Raising a lower bound one Pauli string at a time: two C–H σ bonds and one lone pair of diazirine with its C–H4 and C–H5 bonds stretched to 1.55 Å

Diazirine (CH₂N₂, SMILES C1N=N1, with its heavy atoms numbered from the left), with its C–H4 and C–H5 bonds stretched from 1.08 to 1.55 Å. We keep 6 electrons in 7 localized RHF/def2-SVP orbitals, and freeze the other 16. Filled in the mean field: 1 = sp(N3), 2 = σ(C–H4), 3 = σ(C–H5). Empty: 4 = σ*(C–H4), 5 = σ*(C–H5), 6 = outer σ(C–N3), 7 = outer σ′(C–N3). Outer orbitals lie beyond the valence shells.

We keep only the states in which each of the orbital pairs (1, 6), (2, 4) and (3, 5) holds one up and one down electron. Orbital 7 stays empty. Each electron is then a qubit, which is 0 in the first orbital of its pair and 1 in the second. Qubits 1, 2 and 3 are the pairs' up electrons, and 4, 5 and 6 their down electrons. Leaving out states can only raise the energy, so a lower bound for these qubits is not one for the whole active space. In Pauli strings, with rounded coefficients in millihartree and without its constant or any very small terms, H is defined as the average of this sum and its image under the exchange of qubits 1 ↔ 4, 2 ↔ 5 and 3 ↔ 6:
65 X1 − 1175 Z1 − 16 X2 − 468 Z2 − 16 X3 − 468 Z3 − 10 X1X2 + 3 X1Z2 + 6 Z1X2 − 2 Z1Z2 − 10 X1X3 + 3 X1Z3 + 6 Z1X3 − 2 Z1Z3 + 114 X1X4 − 79 X1Z4 + 28 Z1Z4 − 9 X1X5 + 4 X1Z5 + 6 Z1X5 − 4 Z1Z5 − 9 X1X6 + 4 X1Z6 + 6 Z1X6 − 4 Z1Z6 + 75 X2X3 − 5 X2Z3 − 3 Y2Y3 − 5 Z2X3 + 3 Z2Z3 + 156 X2X5 + 16 X2Z5 + 11 Z2Z5 + 82 X2X6 − 7 X2Z6 − 7 Z2X6 + 156 X3X6 + 16 X3Z6 + 11 Z3Z6

E₀ is the lowest eigenvalue of this H. Its energy is linear in the moments, the expectation values of Pauli strings. As H is real, we can take the state to be real, so that strings with an odd number of Y's have moment zero. We also average the state over the exchange, so that a string and its image have the same moment. Minimizing ⟨H⟩ over all values of the moments that meet a chosen set of necessary conditions is a semidefinite program, and gives a lower bound (the moment or sum-of-squares hierarchy, or bootstrap).

The conditions that we impose are:
- Box bounds: every moment is within ±1.
- The square O†O has ⟨O†O⟩ ≥ 0 for every real combination O of the operators in a chosen basis, so that their moment matrix ⟨A†B⟩ is positive semidefinite. The basis can hold 1 and any string on one or two qubits, times i if it has an odd number of Y's. Products follow from X² = Y² = Z² = 1, XY = iZ, YZ = iX and ZX = iY. A moment enters the program when it first appears in H or in a condition, so a larger basis can bring new unknowns. So we test a candidate on the known part of its matrix, leaving out the operators whose products with it are new moments.

This H is small enough to diagonalize, so we do that first. To make a trial state, we take the main kets of the exact lowest state, and optimize and round their amplitudes. This trial state, which we don't normalize, gives an upper bound. Its kets give the qubits in order, with Z = 1 on 0 and Z = −1 on 1.
ψ = 100|000000⟩ − 16|010010⟩ − 16|001001⟩ − 5|100100⟩ − 3|001010⟩ − 3|010001⟩ + 3|011011⟩ − 2|011000⟩ − 2|000011⟩ + |110110⟩ + |101101⟩
Its energy is U ≈ −2128.169, and its correlation energy, counted from its first ket, is 58. By the gap we mean U minus the lower bound, and by a gain or loss a rise or fall of the lower bound. We also use E₀ to judge our progress and decide when to stop.

We start with these operators in the basis:
Basis: 1, X1, Z1, Z2, Z3, X4, Z4, Z5, Z6, X1X4, X1Z4, Z1X4, X2X3, X2X5, X2X6, X3X5, X3X6, X5X6
The bound is then −2284.1.

At each step we look for single operators or small groups that would rule out the current minimizer, and shortlist them, mainly by cheap estimates that use ψ. We try each candidate by solving again, and keep the one that raises the bound most per operator. Those that we show or work through are picked afterwards: the winner, and a sample that favours large gains and violations. Choices are made before rounding, and ties or very near ties are broken arbitrarily. Gains, losses and computed bounds follow from the rounded gaps, so a very small gain or loss shows as zero. Moments, matrix entries, weights and other diagnostics are each rounded from unrounded values, so they can disagree in the last digits, or show as zero when small. Numbers are computed in floating point unless they are called proved. Proved bounds are rounded outwards, and the windows between them come from the printed numbers, as do percentages. By the minimizer we mean the optimal moments, taken near their analytic centre if they aren't unique.

The dual solution is a certificate: it writes ⟨H⟩ as the bound plus nonnegative terms, such as weighted squares. A term's slack is its value in ψ, so the slacks add up to the gap and show where the bound, or ψ, falls short. In a tight certificate, an operator's square can therefore have a large weight only if the operator nearly annihilates ψ. A certificate's split into squares isn't unique, so squares that we quote in different places can come from different splits. In tables, O combines the new operators, and perhaps some already in the basis, so that its square has a negative average at the minimizer.

Step 1. The gap is 155.9. We try 29 candidates, and show 7.
Terms with most slack, taking at most one from each block: 16(1 − ⟨X2⟩) has 16; 16(1 − ⟨X3⟩) has 16; 16(1 + ⟨X2Z5⟩) has 16.
The off-diagonal moments that lower the minimizer's energy most, relative to ψ, are ⟨X2⟩ = 1 (0.00 in ψ; coefficient −16 in ⟨H⟩, counting every term with this moment), ⟨X3⟩ = 1 (0.00 in ψ; coefficient −16 in ⟨H⟩), ⟨X2Z5⟩ = −1 (0.00 in ψ; coefficient 16 in ⟨H⟩) and ⟨X3Z6⟩ = −1 (0.00 in ψ; coefficient 16 in ⟨H⟩).
add | O | ⟨O†O⟩ | in ψ | gain
X2 | X2 + 0.8 Z5 − 0.6 X2X5 − 0.9 | −3.5 | 1.1 | 71.6
X3 | X3 + 0.8 Z6 − 0.6 X3X6 − 0.9 | −3.5 | 1.1 | 71.6
X5 | X5 + 0.8 Z2 − 0.6 X2X5 − 0.9 | −3.5 | 1.1 | 71.6
X6 | X6 + 0.8 Z3 − 0.6 X3X6 − 0.9 | −3.5 | 1.1 | 71.6
X1X3 | X1 − X1X3 − X1Z4 | −3.0 | 1.0 | 42.4
Z1X5 | Z1 − Z1X5 − 1 | −3.0 | 1.0 | 34.2
X4X5 | X4 − Z1X4 − X4X5 | −3.0 | 1.0 | 42.4
We keep X2. The new certificate has X2 in the square of X2 + 0.72 Z5 − 0.45 X1 − 0.53 + …, with weight 11.

Step 2. The gap is 84.3. We try 30 candidates, and show 7.
Terms with most slack: the square of X2 − 0.49 X1 + 0.46 Z5 − 0.45 X4 + … with weight 11 has 18; 16(1 + ⟨X3Z6⟩) has 16.
(a) The minimizer has ⟨Z1X3⟩ = −1 (0.00 in ψ; coefficient 6 in ⟨H⟩), ⟨Z2X6⟩ = 1 (0.00 in ψ; coefficient −7 in ⟨H⟩) and ⟨Z1Z5⟩ = 0.97. For O = Z1 + X3 − Z5,
⟨O†O⟩ = 3 + 2⟨Z1X3⟩ − 2⟨Z1Z5⟩ − 2⟨Z2X6⟩ = 3.00 − 2.00 − 1.94 − 2.00 = −2.94, against 1.1 in ψ.
Adding X3 would bring in the new moments ⟨X1X3X4⟩, ⟨X1X3Z4⟩ and ⟨Z1X3X4⟩, and constrain ⟨X3Z6⟩, ⟨X1X3⟩, ⟨X1X6⟩, ⟨Z2X6⟩ and 3 more, whose box-bound terms have slack 16 + 10 + 9 + 7 + 17 = 59. It gains 61.6.
(b) The minimizer has ⟨X1X3⟩ = 1 (0.00 in ψ; coefficient −10 in ⟨H⟩), ⟨X1X6⟩ = 1 (0.00 in ψ; coefficient −9 in ⟨H⟩) and ⟨X3X6⟩ = −0.30. For O = X2X4 − 0.8 X2X3 − 0.8 X2X6,
⟨O†O⟩ = 2.28 − 1.6⟨X1X6⟩ − 1.6⟨X1X3⟩ + 1.28⟨X3X6⟩ = 2.28 − 1.60 − 1.60 − 0.38 = −1.30, against 1.9 in ψ.
Adding X2X4 would bring in 6 new moments, and constrain ⟨X1X3⟩ and ⟨X1X6⟩, whose box-bound terms have slack 10 + 9 = 19. It gains 21.7.
Gains from other candidates: iY5 and Z4X5 → 30.3; X6 → 61.0; Z1X2 → 23.8; Z3X6 → 21.8; X4X5 → 18.6.
We keep X3.

If a square averages to −v at the minimizer, forcing it up to zero should raise the bound by about kv²/2, where k is its stiffness. A new operator often gains more than that, since it allows other squares too. One extra solve gives the stiffness of every square: 1/k = gᵀ(∇²Φ)⁻¹g, where g is the gradient of that average with respect to the independent moments, and Φ = −μ Σ log det is the interior-point solver's barrier, summed over the blocks and scalar inequalities, at the central path's point with μ = gap/200. These estimates can be a poor guide, so we leave them out at steps where box bounds account for much of the gap.

Step 3. The gap is 22.72. We try 30 candidates, and show 10.
Terms with most slack: the square of X2 + X3 − 0.97 X1 − 0.86 X4 + … with weight 4.8 has 18.
Off the diagonal, the energy is lowered most by ⟨X1X2⟩ = 0.55 (0.00 in ψ; coefficient −10 in ⟨H⟩), ⟨X1X3⟩ = 0.55 (0.00 in ψ; coefficient −10 in ⟨H⟩) and ⟨X1X5⟩ = 0.39 (0.00 in ψ; coefficient −9 in ⟨H⟩).
The minimizer has ⟨X1X2Z4⟩ = 0.59 (0.00 in ψ; coefficient 0 in ⟨H⟩), ⟨X1X3Z4⟩ = 0.59 (0.00 in ψ; coefficient 0 in ⟨H⟩), ⟨Z1Z4⟩ = 1.00 and ⟨X2X3⟩ = 0.00. For O = X1Z4 + 0.8 iY1 − 0.5 X2 − 0.5 X3,
⟨O†O⟩ = 2.14 − 1.6⟨Z1Z4⟩ − ⟨X1X2Z4⟩ − ⟨X1X3Z4⟩ + 0.5⟨X2X3⟩ = 2.14 − 1.60 − 0.59 − 0.59 + 0.00 = −0.64, against 0.53 in ψ.
Adding iY1 would give the enlarged matrix the lowest eigenvalue −0.61, whose eigenvector's square has stiffness 2.1, which suggests a gain of 0.39. It gains 6.90.
Other candidates:
add | lowest eigenvector of the enlarged matrix | eigenvalue −v | eigenvector's square in ψ | k | kv²/2 | gain
X5, iY5, iZ5Y6 | 0.6 X5 − 0.3 iZ5Y6 + 0.3 X2 + 0.3 iY5 + … | −0.86 | 0.59 | 31 | 11 | 9.03
iY1Z4 | 0.6 iY1Z4 + 0.4 X1 + 0.4 X1Z4 − 0.3 X5X6 + … | −0.61 | 0.38 | 1.6 | 0.30 | 5.69
X1X5 | 0.6 X1X5 − 0.4 X5X6 − 0.3 Z4 − 0.3 X3X5 + … | −0.49 | 0.59 | 11 | 1.3 | 7.17
iY2X3 | 0.6 Z3 + 0.6 iY2X3 + 0.4 X2X3 − 0.1 X4 + … | −0.78 | 0.12 | 8.5 | 2.6 | 3.40
X4X5 | 0.5 X4X5 − 0.4 X5X6 − 0.4 Z1 − 0.3 + … | −0.56 | 0.56 | 11 | 1.7 | 7.23
X4X6 | 0.5 X4X6 − 0.4 X5X6 − 0.4 Z1 − 0.3 + … | −0.56 | 0.56 | 11 | 1.7 | 7.23
iX5Y6 | 0.6 Z5 + 0.6 iX5Y6 + 0.4 X5X6 − 0.1 X1 + … | −0.78 | 0.11 | 8.6 | 2.6 | 3.44
iY5X6 | 0.6 Z6 + 0.6 iY5X6 + 0.4 X5X6 − 0.1 X1 + … | −0.78 | 0.11 | 8.6 | 2.6 | 3.44
Z5Z6 | 0.7 Z5Z6 + 0.5 X5X6 − 0.3 Z5 − 0.3 Z6 + … | −0.51 | 0.23 | 130 | 17 | 2.64
We keep X4X5. The new certificate has X4X5 in the square of Z5 − 0.75 Z4 − 0.34 X2X5 + 0.21 X4X5 − 0.28 + …, with weight 77, and its cross terms with X4X5 supply −8.9 of the coefficient −10 of ⟨X1X2⟩ in ⟨H⟩.

Step 4. The gap is 15.49. We try 30 candidates, and show 8.
Off the diagonal, the energy is lowered most by ⟨X1X3⟩ = 0.64 (0.00 in ψ; coefficient −10 in ⟨H⟩), ⟨X1X6⟩ = 0.47 (0.00 in ψ; coefficient −9 in ⟨H⟩) and ⟨Y2Y3⟩ = 1 (0.06 in ψ; coefficient −3 in ⟨H⟩).
The minimizer has ⟨X1X6⟩ = 0.47 (0.00 in ψ; coefficient −9 in ⟨H⟩), ⟨X1X3X4X6⟩ = −0.71 (0.03 in ψ; coefficient 0 in ⟨H⟩), ⟨X1X3Z4⟩ = 0.69 (0.00 in ψ; coefficient 0 in ⟨H⟩) and ⟨Z1X3X6⟩ = −0.38. For O = X1X3 − X3X6 − 0.8 Z4 − 0.8 X1X4,
⟨O†O⟩ = 3.28 − 3.6⟨X1X6⟩ − 1.6⟨X1X3Z4⟩ + 1.6⟨Z1X3X6⟩ + 1.6⟨X1X3X4X6⟩ = 3.28 − 1.69 − 1.10 − 0.61 − 1.14 = −1.26, against 2.8 in ψ.
Adding X1X3 would bring in 4 new moments, and give eigenvalue −0.71 and stiffness 6.4, so we expect 1.6. It gains 5.46.
Other candidates:
add | eigenvector | −v | in ψ | k | kv²/2 | gain
X1Z3 | 0.6 X1Z3 + 0.5 X3 − 0.4 X1 − 0.4 X1Z4 + … | −0.38 | 0.42 | 42 | 3.0 | 2.23
X1X5 | 0.5 X1X5 + 0.5 X4X5 − 0.4 X3X5 − 0.4 X5X6 + … | −0.46 | 0.89 | 5.3 | 0.56 | 2.25
iX2Y3 | 0.6 Z2 + 0.6 iX2Y3 + 0.4 X2X3 + 0.2 X4X5 + … | −0.77 | 0.10 | 59 | 17 | 3.68
iY3Z6 | 0.7 X3 + 0.5 iY3Z6 − 0.2 X1Z4 + 0.2 X1X4 + … | −0.43 | 0.38 | 75 | 6.9 | 6.37
X4X6 | 0.6 X4X6 − 0.4 X3X6 − 0.4 Z1 − 0.3 X1X4 + … | −0.69 | 0.59 | 7.9 | 1.9 | 6.22
iX5Y6 | 0.6 Z5 + 0.6 iX5Y6 + 0.4 X5X6 − 0.2 X4X5 + … | −0.79 | 0.094 | 85 | 27 | 7.37
iY5X6 | 0.7 Z6 + 0.6 iY5X6 + 0.3 X5X6 − 0.1 Z3 + … | −0.73 | 0.078 | 150 | 40 | 3.57
We keep iX5Y6. To see why iX5Y6 and X5X6 go together, note that iX5Y6|000000⟩ = −X5X6|000000⟩. So this ket of ψ is annihilated by iX5Y6 + X5X6. Its square averages to 0.11 in ψ, against 1.0 for iX5Y6 alone. The new certificate has iX5Y6 in the square of X5X6 + 0.96 iX5Y6 + 0.36 X3X5 − 0.27 + …, with weight 44.

Step 5. The gap is 8.12. We try 29 candidates, and show 12.
Terms with most slack: the square of Z6 − 0.96 Z3 − 0.94 Z2 + 0.64 Z1 + … with weight 7.4 has 3.9.
(a) The minimizer has ⟨X1X6⟩ = 0.73 (0.00 in ψ; coefficient −9 in ⟨H⟩) and ⟨Z1⟩ = 0.99. For O = Z1 + 0.7 X1X6 − 1.2,
⟨O†O⟩ = 2.93 − 2.4⟨Z1⟩ − 1.68⟨X1X6⟩ = 2.93 − 2.38 − 1.23 = −0.68, against 0.54 in ψ.
Adding X1X6 would bring in 5 new moments, and give eigenvalue −0.66 and stiffness 23, so we expect 5.0. It gains 2.87.
(b) The minimizer has ⟨Z1X3X4⟩ = 0.72 (0.00 in ψ; coefficient 0 in ⟨H⟩), ⟨X1X3Z4X6⟩ = −0.55 (0.00 in ψ; coefficient 0 in ⟨H⟩) and ⟨X3⟩ = 0.00. For O = Z1X4 + 0.7 iZ1Y4 − 0.5 X3 + 0.4 X3X6,
⟨O†O⟩ = 1.9 − 1.4⟨Z1⟩ − ⟨Z1X3X4⟩ + 0.8⟨X1X3Z4X6⟩ − 0.4⟨X3⟩ = 1.90 − 1.39 − 0.72 − 0.44 + 0.00 = −0.65, against 0.51 in ψ.
Adding iZ1Y4 would bring in the new moments ⟨Z1X2Z4⟩ and ⟨Y1X2Y3Z4⟩, and give eigenvalue −0.54 and stiffness 85, so we expect 12, except that a gain can't exceed the gap. It gains 5.19.
Gains from other candidates: iY3 → 2.76; iY4 → 5.28; X6 and iZ3Y6 → 3.26; X1X3 → 1.99; iY1X3, Y1Y3 and Z1X3 → 3.03; X1X5 → 3.46; iY1Z6 → 1.24; iZ2Y4 → 2.37; iX3Y4 → 2.69; iY3Z5 → 2.09.
We keep iY4. Note that iY4|000000⟩ = −X4|000000⟩. So this ket of ψ is annihilated by iY4 + X4. Its square averages to 0.010 in ψ, against 1.0 for iY4 alone. The new certificate has iY4 in the square of iY4 + 0.99 X4 + 0.04 X1Z4 + 0.54 + …, with weight 293, and its cross terms with iY4 supply 21 of the coefficient 114 of ⟨X1X4⟩ in ⟨H⟩.

Step 6. The gap is 2.837. We try 29 candidates, and show 8.
Terms with most slack: the square of Z6 + 0.53 Z1 − 0.53 iY4 − 0.94 + … with weight 43 has 1.5.
Off the diagonal, the energy is lowered most by ⟨X2Z5⟩ = −0.07 (0.00 in ψ; coefficient 16 in ⟨H⟩), ⟨X3⟩ = 0.04 (0.00 in ψ; coefficient −16 in ⟨H⟩), ⟨X1Z4⟩ = 0.007 (0.000 in ψ; coefficient −79 in ⟨H⟩) and ⟨X1X4⟩ = −0.106 (−0.101 in ψ; coefficient 114 in ⟨H⟩).
add | eigenvector | −v | in ψ | k | kv²/2 | gain
iY3 | 0.7 X3 + 0.5 X1X4 + 0.5 iY3 + 0.05 Z1 + … | −0.35 | 0.34 | 15 | 0.92 | 1.226
X5, Z4X5 | 0.5 X5X6 + 0.5 Z4X5 − 0.5 X5 + 0.5 iX5Y6 + … | −0.065 | 0.0055 | 740 | 1.6 | 0.895
X6 | 0.7 X1X4 + 0.5 X6 + 0.5 X3 − 0.07 X3X6 + … | −0.52 | 0.83 | 3.7 | 0.50 | 0.704
iY1X4 | 0.7 X1X4 + 0.5 iY1X4 + 0.5 X3 − 0.07 X2X5 + … | −0.39 | 0.29 | 16 | 1.2 | 0.830
X1Z6, iX4Y6 | 0.7 X1Z6 − 0.5 X1 + 0.5 iX4Y6 − 0.06 X5X6 + … | −0.35 | 0.33 | 12 | 0.74 | 0.519
iY1X6 | 0.7 Z1X4 − 0.5 X4 + 0.5 iY1X6 − 0.06 X1 + … | −0.38 | 0.28 | 13 | 0.94 | 0.605
iY2Z5 | 0.5 iY2Z5 + 0.5 X2 + 0.4 Z5 + 0.4 Z2 + … | −0.038 | 0.0077 | 570 | 0.41 | 0.505
iY3Z6 | 0.7 X3 + 0.5 iY3Z6 + 0.5 X1X4 − 0.06 X3X6 + … | −0.39 | 0.29 | 15 | 1.1 | 1.341
We keep iY3Z6. Note that iY3Z6|000000⟩ = −X3|000000⟩. So this ket of ψ is annihilated by iY3Z6 + X3. Its square averages to 0.010 in ψ, against 1.0 for iY3Z6 alone. The new certificate has iY3Z6 in the square of Z6 − 0.53 Z5 + 0.5 iY3Z6 + 0.49 X3 + 0.29 Z3 − 1.32 + …, with weight 13, and its cross terms with iY3Z6 supply 3.7 of the coefficient 16 of ⟨X3Z6⟩ in ⟨H⟩.

Step 7. The gap is 1.496. We try 30 candidates, and show 11.
(a) The minimizer has ⟨X2Z5⟩ = −0.086 (0.00 in ψ; coefficient 16 in ⟨H⟩), ⟨Z1X2⟩ = −0.029, ⟨Z1Z2⟩ = 0.962 and ⟨Z2Z5⟩ = 0.990. For O = X2 + iY2Z5 − 0.6 Z1 + 0.6 Z2,
⟨O†O⟩ = 2.72 − 2⟨Z2Z5⟩ − 1.2⟨Z1X2⟩ + 1.2⟨X2Z5⟩ − 0.72⟨Z1Z2⟩ = 2.720 − 1.980 + 0.035 − 0.103 − 0.693 = −0.021, against 0.051 in ψ.
Adding iY2Z5 would bring in 5 new moments, and give eigenvalue −0.037 and stiffness 500, so we expect 0.34. It gains 0.503.
(b) The minimizer has ⟨X2X5⟩ = −0.308. For O = X5 + iZ4Y5 + 0.3 X2,
⟨O†O⟩ = 2.09 − 2⟨Z1Z2⟩ + 0.6⟨X2X5⟩ = 2.0900 − 1.9240 − 0.1848 = −0.0188, against 0.019 in ψ.
Adding X5 and iZ4Y5 would bring in 7 new moments, and give eigenvalue −0.031 and stiffness 520, so we expect 0.25. They gain 0.479, and separately they gain 0.097 and 0.011.
Gains from other candidates: iY2 → 0.458; iY5 and Z2X5 → 0.270; X1Z3 → 0.076; iX1Y4 → 0.255; iY1X4 → 0.258; X1Z6 → 0.076; Z3X4 → 0.073; iY3X6 → 0.115; iY4Z6 → 0.079.
We keep iY2Z5.

Step 8. The gap is 0.993. We try 30 candidates, and show 9.
Terms with most slack: the square of iY4 + 0.97 X4 − 0.78 X5X6 − 0.74 + … with weight 26 has 0.35.
(a) The minimizer has ⟨X1X3X4X6⟩ = 0.63 (0.03 in ψ; coefficient 0 in ⟨H⟩), ⟨X1X2X4X5⟩ = 0.62 (0.03 in ψ; coefficient 0 in ⟨H⟩), ⟨Z1⟩ = 1.00 and ⟨X2X3X5X6⟩ = 0.09. For O = X1X4 + 0.8 iY1X4 − 0.5 X3X6 − 0.4 X2X5,
⟨O†O⟩ = 2.05 − 1.6⟨Z1⟩ − ⟨X1X3X4X6⟩ − 0.8⟨X1X2X4X5⟩ + 0.4⟨X2X3X5X6⟩ = 2.05 − 1.60 − 0.63 − 0.50 + 0.04 = −0.64, against 0.44 in ψ.
Adding iY1X4 would bring in the new moments ⟨X1X2Y3Y4⟩, ⟨Y1Y2X4Z5⟩ and ⟨Y1Y3X4Z6⟩, and give eigenvalue −0.37 and stiffness 3.1, so we expect 0.21. It gains 0.258.
(b) The minimizer has ⟨Z2⟩ = 0.95. For O = X2X5 + 0.8 iX2Y5 − 0.5 X1X4,
⟨O†O⟩ = 1.89 − 1.6⟨Z2⟩ − ⟨X1X2X4X5⟩ = 1.89 − 1.52 − 0.62 = −0.25, against 0.34 in ψ.
Adding iX2Y5 would bring in 4 new moments, and give eigenvalue −0.25 and stiffness 1.7, so we expect 0.053. It gains 0.122.
Gains from other candidates: X6 and iZ4Y6 → 0.263; X1X2, iX1Y2 and iY1X2 → 0.143; iX1Y4 → 0.251; Z3X4 → 0.079; iZ3Y4 → 0.079; iX3Y6 → 0.166; iZ3Y6 and iZ4Y6 → 0.076.
We keep iY1X4. Note that iY1X4|000000⟩ = −X1X4|000000⟩. So this ket of ψ is annihilated by iY1X4 + X1X4. Its square averages to 0.010 in ψ, against 1.0 for iY1X4 alone. The new certificate has iY1X4 in the square of iY4 + 0.9 X4 − 0.31 iY1X4 − 0.3 X1X4 + …, with weight 160.

Step 9. The gap is 0.735. We try 30 candidates, and show 7.
Off the diagonal, the energy is lowered most by ⟨X1Z4⟩ = 0.007 (0.000 in ψ; coefficient −79 in ⟨H⟩), ⟨X3Z6⟩ = −0.030 (0.000 in ψ; coefficient 16 in ⟨H⟩) and ⟨X2X3⟩ = −0.026 (−0.021 in ψ; coefficient 75 in ⟨H⟩).
add | eigenvector | −v | in ψ | k | kv²/2 | gain
X6 | 0.6 Z6 + 0.5 iY4 − 0.3 X2 − 0.05 X6 + … | −0.0022 | 0.0019 | 22000 | 0.053 | 0.165
Z1X5 | 0.5 X5X6 + 0.5 iX5Y6 − 0.4 iY4 + 0.03 Z1X5 + … | −0.00075 | 0.0014 | 140000 | 0.039 | 0.096
iX3Y5 | 0.5 iX3Y5 + 0.5 X3X5 + 0.4 Z2 + 0.3 X3 + … | −0.015 | 0.0013 | 510 | 0.057 | 0.076
iX4Y5 | 0.7 X4X5 + 0.6 iX4Y5 + 0.3 X2X3 + 0.2 X3X6 + … | −0.14 | 0.20 | 1.2 | 0.012 | 0.016
iY4X5 | 0.7 X4X5 + 0.6 iY4X5 + 0.3 X2X3 + 0.2 X3X6 + … | −0.19 | 0.15 | 1.2 | 0.022 | 0.039
X4X6 | 0.5 Z4 − 0.5 Z1 + 0.04 X4X6 − 0.5 + … | −0.0011 | 0.0024 | 76000 | 0.046 | 0.105
Z4X6 | 0.6 iY4 + 0.5 Z6 + 0.3 X4 − 0.05 Z4X6 + … | −0.0017 | 0.0019 | 26000 | 0.038 | 0.135
We keep X6.

Step 10. The gap is 0.570. We try 32 candidates, and show 10.
Terms with most slack: the square of iY4 + 0.99 X4 + 0.47 Z2 + 0.36 X5X6 + … with weight 174 has 0.23.
add | eigenvector | −v | in ψ | k | kv²/2 | gain
X5 | 0.5 Z5 + 0.4 iY4 − 0.4 X3 − 0.04 X5 + … | −0.0010 | 0.0023 | 9700 | 0.005 | 0.108
X5, iY5 | 0.6 X5 + 0.5 iY5 + 0.5 Z2 − 0.2 + … | −0.0021 | 0.0021 | 11000 | 0.024 | 0.177
X5, Z3X5 | 0.6 X4 + 0.5 iY4 + 0.5 Z3X5 − 0.4 X5 + … | −0.078 | 0.027 | 5.4 | 0.016 | 0.136
Z1Z6 | 0.6 Z1Z6 + 0.3 Z1 − 0.3 Z6 − 0.7 + … | −0.0036 | 0.00049 | 2600 | 0.017 | 0.012
iY2Z3 | 0.6 X3 + 0.6 iY3Z6 + 0.3 iY2Z5 − 0.1 iY2Z3 + … | −0.0027 | 0.0029 | 2900 | 0.011 | 0.016
iX2Y5 | 0.5 iX2Y5 − 0.5 X5X6 + 0.4 X2X5 − 0.4 iX5Y6 + … | −0.0089 | 0.00056 | 1000 | 0.040 | 0.058
iX3Y5 | 0.5 X3X5 + 0.5 iX3Y5 + 0.5 Z2 − 0.2 Z5 + … | −0.014 | 0.0006 | 370 | 0.036 | 0.073
iY3X5 | 0.6 X3X5 + 0.5 X5X6 + 0.4 iY3X5 + 0.4 iX5Y6 + … | −0.025 | 0.0014 | 41 | 0.013 | 0.066
iX4Y5 | 0.7 X4X5 + 0.6 iX4Y5 + 0.3 X3X6 + 0.3 X2X3 + … | −0.22 | 0.27 | 0.31 | 0.008 | 0.017
iY4X5 | 0.7 X4X5 + 0.6 iY4X5 + 0.3 X3X6 + 0.3 X2X3 + … | −0.26 | 0.21 | 0.32 | 0.011 | 0.033
We keep X5.

Step 11. The gap is 0.462. We try 29 candidates, and show 9.
(a) The minimizer has ⟨X1X2X3X6⟩ = −0.52 (0.00 in ψ; coefficient 0 in ⟨H⟩) and ⟨Z2⟩ = 0.95. For O = X4X5 + 0.9 iX4Y5 + 0.5 X3X6,
⟨O†O⟩ = 2.06 − 1.8⟨Z2⟩ + ⟨X1X2X3X6⟩ = 2.060 − 1.710 − 0.520 = −0.170, against 0.35 in ψ.
Adding iX4Y5 would bring in 7 new moments, and give eigenvalue −0.18 and stiffness 0.15, so we expect 0.002. It gains 0.004. The new minimizer satisfies this square mainly by moving ⟨X1X2X3X6⟩ from −0.52 to −0.18.
(b) The minimizer has ⟨Z3⟩ = 0.95, ⟨X3X6⟩ = −0.31 and ⟨X1X2Z6⟩ = −0.19. For O = X3X6 + 0.9 iY3X6 + 0.5 X4X5 + 0.3 Z3,
⟨O†O⟩ = 2.15 − 1.8⟨Z3⟩ + ⟨X1X2X3X6⟩ + 0.54⟨X3X6⟩ + 0.3⟨X1X2Z6⟩ = 2.15 − 1.71 − 0.52 − 0.17 − 0.06 = −0.31, against 0.28 in ψ.
Adding iY3X6 would bring in the new moments ⟨Y1X3Y6⟩, ⟨Y1Y3X4X6⟩ and ⟨Y2Y3Z5X6⟩, and give eigenvalue −0.16 and stiffness 0.17, so we expect 0.002. It gains 0.102.
Gains from other candidates: X1Z3 → 0.003; iY2X3 → 0.070; iX3Y5 → 0.079; Z3X5 → 0.028; iX3Y6 → 0.100; iY4X5 → 0.010; iY5X6 → 0.067.
We keep iY3X6. Note that iY3X6|000000⟩ = −X3X6|000000⟩. So this ket of ψ is annihilated by iY3X6 + X3X6. Its square averages to 0.11 in ψ, against 1.0 for iY3X6 alone. The new certificate has iY3X6 in the square of X3X6 + 0.93 iY3X6 + 0.51 Z5 − 0.5 Z2 + …, with weight 116.

With 11 operators added, the bound is −2128.529 and the gap is 0.360. We stop here, because little is left to gain in this way.

Putting every allowed operator into the basis would leave a gap of 0.244.

A cheaper search takes the candidate with the highest score per operator at each step, without trying the others. Let −v be the lowest eigenvalue that the candidate's block would have at the minimizer, and s the average in ψ of that eigenvector's square. From the same start, each score picks up to 11 operators, and stops sooner if it finds no candidate that fits. These are its picks, and the gap after each:
By the violation v: X2 → 84.3; X6 → 23.31; X1X3 → 15.53; iY2X3 → 8.47; X1X5 → 5.24; iY1X4 → 5.01; iY1 → 2.523; iY2 → 1.286; iY1X5 → 1.254; iY1X3 → 1.225; iZ3Y6 → 0.582.
By the relative violation v/(v + s): Y2Y3 → 152.8; Z2Z3 → 152.7; X2 → 75.7; Z1X2 → 56.2; X2Z5 → 44.8; X2Z6 → 27.92; X2Z3 → 26.74; Y2Y6 → 26.43; Y3Y6 → 26.33; Z3Z6 → 25.92; X2X4 → 6.59.
By their product v²/(v + s): X2 → 84.3; X6 → 23.31; iY2X3 → 20.05; X1X3 → 8.47; X1X5 → 5.24; iY1X4 → 5.01; iY1 → 2.523; iY2 → 1.286; iY1X5 → 1.254; iY1X3 → 1.225; iZ3Y6 → 0.582.
The search above left 0.360 after 11 operators.

The sum-of-squares certificate for the conditions that we chose, rounded to rational numbers and verified in exact arithmetic, proves E₀ ≥ −2128.530. These are some of its main squares:
weight | operator | slack
510 | iY4 + 0.97 X4 − 0.11 Z1 + 0.16 + … | 0.156
123 | X3X6 + 0.88 iY3X6 − 0.47 Z2 + 0.53 + … | 0.044
93 | Z2 − 0.44 X2X5 + 0.37 Z5 − 1.05 + … | 0.039
65 | X5X6 + 0.95 iX5Y6 + 0.31 X3X5 + 0.14 + … | 0.073
49 | Z5 + 0.34 Z4 − 0.33 X2X5 − 2.03 + … | 0.019
20 | Z3 + 0.37 iY3X6 + 0.19 Z6 − 1.24 + … | 0.008

With the trial state, we have proved −2128.530 ≤ E₀ ≤ −2128.168, a window of 0.362, or 0.62% of ψ's correlation energy. Our earlier diagonalization gave E₀ ≈ −2128.413, so the lower bound is off by 0.117 and the upper by 0.245.